Sums of squares for a spin-½ chain with XXX and Z terms

Each site n ∈ ℤ has a spin ½, with Pauli matrices Xₙ, Yₙ, Zₙ, and

H = Σₙ [−XₙXₙ₊₁Xₙ₊₂ + Zₙ].

Bound the ground-state energy per site, e, by writing H as a constant plus squares.

Bounds are rounded outwards (lower ones down, upper ones up). Gaps come from the printed numbers.

Term by term, e ≥ −2. Anticommuting terms do better: (−X₁X₂X₃ + Z₁)² = 2, so e ≥ −√2 ≥ −1.415.

A square A†A has a nonnegative mean, and a Pauli string's lies in [−1, 1]. Write ≃ for equality once summed over translates.
A = 5 + 2Z₂ + 2Z₃ + Y₁Y₂X₃ − 4X₂X₃X₄ − Y₂Y₃X₄ has A†A = 51 + 20Z₂ + 20Z₃ + 10Y₁Y₂X₃ − 40X₂X₃X₄ − 10Y₂Y₃X₄ ≃ 51 + 40Z₁ − 40X₁X₂X₃.
The summand of H is then ≃ 0.025 A†A − 1.275, so e ≥ −1.275.

Matrix-product states of bond dimension χ give e ≤ −1.192 (χ = 2), −1.197 (χ = 4) and −1.198 (χ = 8 to 32). The best product state found has −1.1721, which puts the correlation energy at about 0.0259. Gaps to −1.198 below are fractions of that.

A semidefinite program finds the best squares built from all strings, of limited length, in a window of sites, with leftover terms of H bounded by their size:

most factors | most sites spanned | window | strings | e ≥ | gap | time
1 | 1 | 4 | 13 | −2 | 31× | 0.02 s
1 | 1 | 12 | 37 | −2 | 31× | 0.02 s
2 | 2 | 4 | 40 | −1.280 | 317% | 0.03 s
2 | 2 | 10 | 112 | −1.240 | 162% | 0.08 s
2 | 3 | 6 | 100 | −1.248 | 193% | 0.06 s
3 | 3 | 4 | 112 | −1.267 | 266% | 0.06 s
3 | 3 | 6 | 208 | −1.248 | 193% | 0.2 s
2 | 3 | 10 | 184 | −1.227 | 112% | 0.2 s
3 | 3 | 8 | 304 | −1.226 | 108% | 1 s
3 | 3 | 12 | 496 | −1.218 | 77% | 7 s
3 | 4 | 6 | 397 | −1.248 | 193% | 0.9 s
4 | 4 | 6 | 640 | −1.248 | 193% | 3 s

So −1.218 ≤ e ≤ −1.198. The lower bound comes from the row (3, 3, 12), by a separate certificate that is not printed. The row (2, 3, 10) falls from −1.227 to −1.234 when the squares may not use Xₙ anywhere, −1.233 without Yₙ, −1.231 without XₙXₙ₊₁, −1.229 without YₙXₙ₊₁, −1.229 without XₙYₙ₊₁, −1.229 without XₙYₙ₊₂, −1.228 without XₙZₙ₊₁ and −1.228 without ZₙXₙ₊₁. Other strings, which it uses no more than these, were not tested.

uncertified mean | best row's optimum | trial state
XₙXₙ₊₁Xₙ₊₂ | 0.625 | 0.611
Zₙ | −0.593 | −0.587